Ising ring of seven spins with a mode that reaches two spins

With Pauli matrices X, Y, Z, and no cut-off on the quanta, whose energy is the unit,
H = h + a†a + gV(a + a†), g = 0.4,
h = X₁ + X₂ + X₃ + X₄ + X₅ + X₆ + X₇ − 0.5(Z₁Z₂ + Z₁Z₇ + Z₂Z₃ + Z₃Z₄ + Z₄Z₅ + Z₅Z₆ + Z₆Z₇),
V = X₃ + X₆.
Enclose the lowest energy E.

Bounds are rounded outwards (lower ones down, upper ones up). Gaps come from the printed numbers.

h has the lowest level −7.446. With |A|² = A†A, dropping |a + gV|² leaves h − 0.16V² ≥ −8.051, where
V² = 2 + 2X₃X₆.
The bound ignores the commutators
C = [h, V] = −i(Z₂Y₃ + Y₃Z₄ + Z₅Y₆ + Y₆Z₇),
D = [V, C] = 2(Z₂Z₃ + Z₃Z₄ + Z₅Z₆ + Z₆Z₇),
C†C = 4 + 2(Z₂Z₄ + Z₅Z₇) + 2(Z₂Y₃Z₅Y₆ + Z₂Y₃Y₆Z₇ + Y₃Z₄Z₅Y₆ + Y₃Z₄Y₆Z₇).

Eigenstates have ⟨[H, Va]⟩ = ⟨(C − V)a − gV²⟩ = 0. Adding cg times this and its adjoint turns the square into |a + g(1 − c)V − gcC|², and leaves h − g²[(1 + c²)V² − c(1 − c)D + c²C†C]. Its lowest level, a lower bound on E for any c, is at least −8.044 at c = 0.03, −8.041 at 0.05, −8.039 at 0.1, −8.045 at 0.15 and −8.059 at 0.2 (near the best of eleven values tried, 50 ms in all). For c = 0.1 the operator is
h − 0.1616V² + 0.0144D − 0.0016C†C = −0.3296 + X₁ + X₂ + X₃ + X₄ + X₅ + X₆ + X₇ − 0.5(Z₁Z₂ + Z₁Z₇ + Z₄Z₅) − 0.4712(Z₂Z₃ + Z₃Z₄ + Z₅Z₆ + Z₆Z₇) − 0.0032(Z₂Z₄ + Z₅Z₇) − 0.3232X₃X₆ − 0.0032(Z₂Y₃Z₅Y₆ + Z₂Y₃Y₆Z₇ + Y₃Z₄Z₅Y₆ + Y₃Z₄Y₆Z₇).

The adiabatic bound works with the coordinate q = (a + a†)/2 instead. The zero-point energy of an oscillator of frequency κ gives a†a ≥ (1 − κ²)q² − (1 − κ)/2, and what is left can be minimized at each q. The lowest level of h + 0.8qV is concave in q, so it lies above its chords, and its slope is at most 1.6 in size. At q = −1, −0.8, …, 1 it is at least −6.039, −6.297, −6.573, −6.858, −7.15, −7.447, −7.747, −8.05, −8.355, −8.662, −8.971. With κ = 0.35 the worst piece is −7.426 − 1.545q + 0.8775q² − 0.325, at q ≈ 0.880, so E ≥ −8.432. A finer and wider grid gives −8.431 at κ = 0.35, and a coherent state at q = 0.75 gives E ≤ −8.022.

Ritz gives −7.853 with 1 quantum, −7.981 with 2, −8.0254 with 4 and −8.0270183 with 8. From below, E ≥ x if every 128×128 pivot Fₙ = h + n − x − (n + 1)g²VFₙ₊₁⁻¹V is positive, where a completed square shows Fₙ ≥ n/2 for large n. With that and Ritz at 16 quanta, E is in [−8.0270186, −8.0270185] (0.3 s). Relative to the shift from h's level (≈ 0.581) the gaps are 4.1% (square), 2.1% (commutator) and 70% (adiabatic).

uncertified means | h | V² | D | C†C
lowest level at c = 0 | −7.44 | 3.81 | 1.82 | 4.32
at c = 0.1 | −7.44 | 3.83 | 1.71 | 4.29
Ritz state, with ⟨a†a⟩ ≈ 0.59 | −7.43 | 3.84 | 1.63 | 4.31

As g varies, with the lower bounds on the left:
g | square | commutator (c) | adiabatic (κ) | E | coherent state
0.1 | −7.484 | −7.483 (0.1) | −7.644 (0.82) | [−7.482, −7.481] | −7.481
0.2 | −7.597 | −7.593 (0.1) | −7.867 (0.65) | [−7.589, −7.588] | −7.587
0.3 | −7.786 | −7.777 (0.1) | −8.125 (0.45) | [−7.770, −7.769] | −7.766
0.4 | −8.051 | −8.039 (0.1) | −8.431 (0.35) | [−8.028, −8.027] | −8.022
0.6 | −8.818 | −8.800 (0.05) | −9.233 (0.15) | [−8.781, −8.780] | −8.775
0.8 | −9.905 | −9.881 (0.05) | −10.334 (0.1) | [−9.863, −9.862] | −9.858